Bounds on the width of the lowest band of a planar rotor in the potential −6 cos φ − 5 cos 3φ + 12 cos 4φ − 8 cos 6φ

A planar rotor has H = (n − g)² + V in units of its rotational constant, with V = −6 cos φ − 5 cos 3φ + 12 cos 4φ − 8 cos 6φ and n = −i d/dφ on functions of period 2π. A flux of g quanta threads its ring. Bound the width of the lowest band, Δ, which is the ground energy at g = ½ minus that at g = 0.

Bounds, including derived ones, are rounded outwards (lower ones down, upper ones up). The relative width of Δ's interval comes from the printed numbers.

Gauging g away makes ψ periodic at g = 0 and antiperiodic at g = ½. Let E₀ be the lowest periodic level, and E₊ and E₋ the lowest even and odd antiperiodic ones, so that Δ = min(E₊, E₋) − E₀. In z = cos φ, V = −256z⁶ + 480z⁴ − 20z³ − 240z² + 9z + 20. Each of these states has the sign of a known function G, so μₜ = ∫zᵗ Gψ dφ are moments of a positive measure (Handy and Bessis). Write (H − E)Gh = GR, with primes for d/dz. Then ∫GRψ = 0 for h = zᵗ is their recursion, and their Hankel minors are nonnegative.
For E₀, with G = 1 and μ₀ = 1:
  R = (z² − 1)h″ + zh′ + (−256z⁶ + 480z⁴ − 20z³ − 240z² + 9z + 20 − E)h
  −256μₜ₊₆ + 480μₜ₊₄ − 20μₜ₊₃ − 240μₜ₊₂ + 9μₜ₊₁ + [(t² + 20) − E]μₜ − t(t − 1)μₜ₋₂ = 0
  μ₆ = (20 − E + 9μ₁ − 240μ₂ − 20μ₃ + 480μ₄)/256
  μ₇ = (21μ₁ − Eμ₁ + 9μ₂ − 240μ₃ − 20μ₄ + 480μ₅)/256
  μ₈ = (284 − 15E + 135μ₁ − 3408μ₂ − 8Eμ₂ − 228μ₃ + 5280μ₄ − 160μ₅)/2048
  μ₄μ₆ − μ₅² = (20μ₄ − Eμ₄ + 9μ₁μ₄ − 240μ₂μ₄ − 20μ₃μ₄ + 480μ₄² − 256μ₅²)/256 ≥ 0
For E₊, with G = cos(φ/2) and μ₀ = 1:
  R = (z² − 1)h″ + (2z − 1)h′ + (−256z⁶ + 480z⁴ − 20z³ − 240z² + 9z + 20.25 − E)h
  −256μₜ₊₆ + 480μₜ₊₄ − 20μₜ₊₃ − 240μₜ₊₂ + 9μₜ₊₁ + [0.25(4t² + 4t + 81) − E]μₜ − tμₜ₋₁ − t(t − 1)μₜ₋₂ = 0
  μ₆ = (81 − 4E + 36μ₁ − 960μ₂ − 80μ₃ + 1920μ₄)/1024
  μ₇ = (−4 + 89μ₁ − 4Eμ₁ + 36μ₂ − 960μ₃ − 80μ₄ + 1920μ₅)/1024
  μ₈ = (1151 − 60E + 476μ₁ − 13560μ₂ − 32Eμ₂ − 912μ₃ + 21120μ₄ − 640μ₅)/8192
  μ₄μ₆ − μ₅² = (81μ₄ − 4Eμ₄ + 36μ₁μ₄ − 960μ₂μ₄ − 80μ₃μ₄ + 1920μ₄² − 1024μ₅²)/1024 ≥ 0
For E₋, with G = sin(φ/2) and μ₀ = 1:
  R = (z² − 1)h″ + (2z + 1)h′ + (−256z⁶ + 480z⁴ − 20z³ − 240z² + 9z + 20.25 − E)h
  −256μₜ₊₆ + 480μₜ₊₄ − 20μₜ₊₃ − 240μₜ₊₂ + 9μₜ₊₁ + [0.25(4t² + 4t + 81) − E]μₜ + tμₜ₋₁ − t(t − 1)μₜ₋₂ = 0
  μ₆ = (81 − 4E + 36μ₁ − 960μ₂ − 80μ₃ + 1920μ₄)/1024
  μ₇ = (4 + 89μ₁ − 4Eμ₁ + 36μ₂ − 960μ₃ − 80μ₄ + 1920μ₅)/1024
  μ₈ = (1151 − 60E + 604μ₁ − 13560μ₂ − 32Eμ₂ − 912μ₃ + 21120μ₄ − 640μ₅)/8192
  μ₄μ₆ − μ₅² = (81μ₄ − 4Eμ₄ + 36μ₁μ₄ − 960μ₂μ₄ − 80μ₃μ₄ + 1920μ₄² − 1024μ₅²)/1024 ≥ 0

An h with R > 0 contradicts this, and so excludes E. The table has the best bounds found as more moments are used, each with an exactly checked h. Diagonalization guides the search for E.

moments up to | E₀ | E₊ | E₋ | Δ | seconds
z⁶ | [−17.59, 20.25] | [−17.27, 20.44] | [−17.30, 20.40] | ≤ 38.0 | 0.09
z⁸ | [−16.73, 16.66] | [−15.81, 16.19] | [−15.99, 16.78] | ≤ 33.0 | 0.1
z¹⁰ | [−12.36, −0.14] | [−11.49, −0.26] | [−12.32, 4.97] | ≤ 12.1 | 0.1
z¹² | [−8.32, −1.18] | [−8.56, −1.15] | [−8.32, −0.33] | ≤ 7.17 | 0.1
z¹⁶ | [−6.40, −5.09] | [−6.39, −5.62] | [−5.50, −4.18] | ≤ 0.78 | 0.2
z²⁰ | [−6.08, −5.95] | [−6.08, −5.95] | [−5.11, −4.83] | ≤ 0.13 | 0.2
z²⁴ | [−6.020, −6.007] | [−6.0175, −6.0081] | [−4.973, −4.954] | ≤ 0.0119 | 0.4
z²⁸ | [−6.01369, −6.01328] | [−6.01301, −6.01282] | [−4.96347, −4.96319] | [0.00027, 0.00087] | 0.5
z³² | [−6.013491, −6.013479] | [−6.012919, −6.012906] | [−4.963352, −4.963312] | [0.000560, 0.000585] | 0.8
z⁴⁰ | [−6.013484931, −6.013484908] | [−6.012912196, −6.012912183] | [−4.963331361, −4.963331335] | [0.000572712, 0.000572748] | 2

The last interval for Δ has a width of 6.3×10⁻⁵ times its midpoint. At g = ½ the ground state is even about φ = 0 in this gauge, and the first excitation energy lies in [1.049580822, 1.049580861].

The same method gives Δ as the moment of inertia is scaled, with V and the unit of energy kept. The factor 3 is left out, as Δ was not enclosed there.

factor | Δ
0.5 | [0.0063844, 0.0063868]
1 | [0.000572712, 0.000572748]
2 | [0.0004173, 0.0004189]